Consistent marginals for the spin-½ Ising bond-alternating chain with a field along z and a Dzyaloshinskii–Moriya term

Each cell n ∈ ℤ has spins aₙ and bₙ of length ½ (ħ = 1), and

H = Σₙ [−aˣₙbˣₙ − 0.5 bˣₙaˣₙ₊₁ − 0.25 (aᶻₙ + bᶻₙ) + 0.25 (aᶻₙbˣₙ − aˣₙbᶻₙ)].

Bound the ground-state energy per cell, e, by requiring a cluster's density matrix to look translation invariant.

Gaps and percentages come from the printed, rounded numbers, unless stated otherwise.

On the consecutive sites a₁, b₁, a₂, sharing each term equally among its copies gives

K = −aˣ₁bˣ₁ − (1/2) bˣ₁aˣ₂ − (1/8) (aᶻ₁ + aᶻ₂) − (1/4) bᶻ₁ + (1/4) (aᶻ₁bˣ₁ − aˣ₁bᶻ₁),

whose translates add up to H. The lowest of the 8 levels of K is −0.45291. So e ≥ −0.4530 (bounds are verified and rounded outwards). Averaged over translations, the true state has the same reduced density matrix (marginal) on a₁ and a₂, and minimizing ⟨K⟩ under that condition raises the bound to −0.4420. To see what matters, each row below requires one more operator to have the same mean on all its copies in the cluster. Each was picked for its gain and simplicity, from up to 13 tried at that step.

operator | copies' means in the previous optimal density matrix | e ≥ | part of the full gain so far
aᶻₙ | 0.19, 0.34 | −0.4477 | 48%
aˣₙ | −0.08, −0.18 | −0.4420 | 100%

The multipliers of these conditions add terms that cancel between translates. Rounded, they give the certificate

K′ = −aˣ₁bˣ₁ − 0.5 bˣ₁aˣ₂ − 0.25 aᶻ₁ − 0.25 bᶻ₁ + 0.25 (aᶻ₁bˣ₁ − aˣ₁bᶻ₁) + 0.1 aˣ₁ − 0.1 aˣ₂.

The lowest of the 8 levels of K′ is −0.4423. So e ≥ −0.4423. The last row's −0.4420 uses the multipliers before rounding, in a separate certificate.

On a₁…b₂, equal shares give −0.44231, and equal marginals on a₁b₁ and a₂b₂ give −0.43586.

operator | copies' means in the previous optimal density matrix | e ≥ | part of the full gain so far | lost if only this row is dropped (from unrounded values)
aˣₙ | 0.074, 0.011 | −0.44057 | 27% | 46%
bᶻₙ | 0.207, 0.286 | −0.43893 | 52% | 48%
aᶻₙ | 0.27, 0.19 | −0.43678 | 86% | 28%
aˣₙbᶻₙ | 0.035, 0.064 | −0.43587 | 99.8% | 14%

Rounded, the multipliers of these conditions give

K″ = −0.5 aˣ₁bˣ₁ − 0.5 aˣ₂bˣ₂ − 0.5 bˣ₁aˣ₂ − 0.08 aᶻ₁ − 0.17 aᶻ₂ − 0.18 bᶻ₁ − 0.07 bᶻ₂ + 0.125 (aᶻ₁bˣ₁ − aˣ₁bᶻ₁) + 0.125 (aᶻ₂bˣ₂ − aˣ₂bᶻ₂) + 0.08 aˣ₁ − 0.08 aˣ₂ − 0.06 aˣ₁bᶻ₁ + 0.06 aˣ₂bᶻ₂.

The lowest of the 16 levels of K″ is −0.43591. So e ≥ −0.43591. The last row's −0.43587 uses the multipliers before rounding, and the full −0.43586 uses all the conditions, in separate certificates.

Matrix-product states of bond dimension χ give e ≤ −0.42939 (χ = 2) and −0.42940 (χ = 4 to 32). The best product state found has −0.42584, so the correlation energy is about 0.00356. The table's three lower bounds impose no condition, equal means for the terms of H, and equal marginals. The gap from the third to −0.42940 is given relative to the correlation energy.

best cluster tried of each length | states | no condition | terms of H | marginals | gap | time
a₁b₁a₂ | 8 | −0.4530 | −0.4477 | −0.4420 | 354% | 0.3 s
a₁…b₂ | 16 | −0.44231 | −0.43893 | −0.43586 | 181% | 0.02 s
a₁…a₃ | 32 | −0.443 | −0.4347 | −0.4321 | 76% | 0.03 s
a₁…b₃ | 64 | −0.4362 | −0.4331 | −0.4314 | 56% | 0.06 s
a₁…a₄ | 128 | −0.4391 | −0.4319 | −0.43029 | 25% | 0.3 s
a₁…b₄ | 256 | −0.4339 | −0.4313 | −0.43014 | 21% | 3 s

Hence −0.43014 ≤ e ≤ −0.42940. The lower bound comes from the marginals on a₁…b₄, by a separate certificate that is not printed. On a₁…b₄, operators outside H close 61% of the gap left at −0.4313.

uncertified mean | optimum on 3 spins | on 8 | trial state
aˣₙbˣₙ | 0.201 | 0.211 | 0.213
bˣₙaˣₙ₊₁ | 0.201 | 0.200 | 0.204
aᶻₙ | 0.254 | 0.192 | 0.115
bᶻₙ | 0.215 | 0.192 | 0.253
aᶻₙbˣₙ − aˣₙbᶻₙ | −0.096 | −0.091 | −0.088
aˣₙ | 0.034 | 0.030 | 0.477

The optimum has entropy under 0.01 bits on a₁b₁a₂ but 0.80 on a₁, a drop that no translation-invariant state can have. On a₁…b₄ the drop is 0.92 bits.

With coefficient g on O = aᶻₙbˣₙ − aˣₙbᶻₙ, equal marginals within a₁…a₄ and freshly optimized trial states with χ ≤ 16 give:

g | e ≥ | e ≤ | product state | gap | ⟨O⟩ at the optimum | in the trial state
0.125 | −0.42186 | −0.42122 | −0.41900 | 29% | −0.044 | −0.043
0.25 | −0.43029 | −0.42940 | −0.42584 | 25% | −0.091 | −0.088
0.375 | −0.4449 | −0.4433 | −0.4368 | 25% | −0.143 | −0.137
0.5 | −0.4665 | −0.4638 | −0.4513 | 22% | −0.203 | −0.194
0.75 | −0.5324 | −0.5307 | −0.4886 | 4.0% | −0.320 | −0.327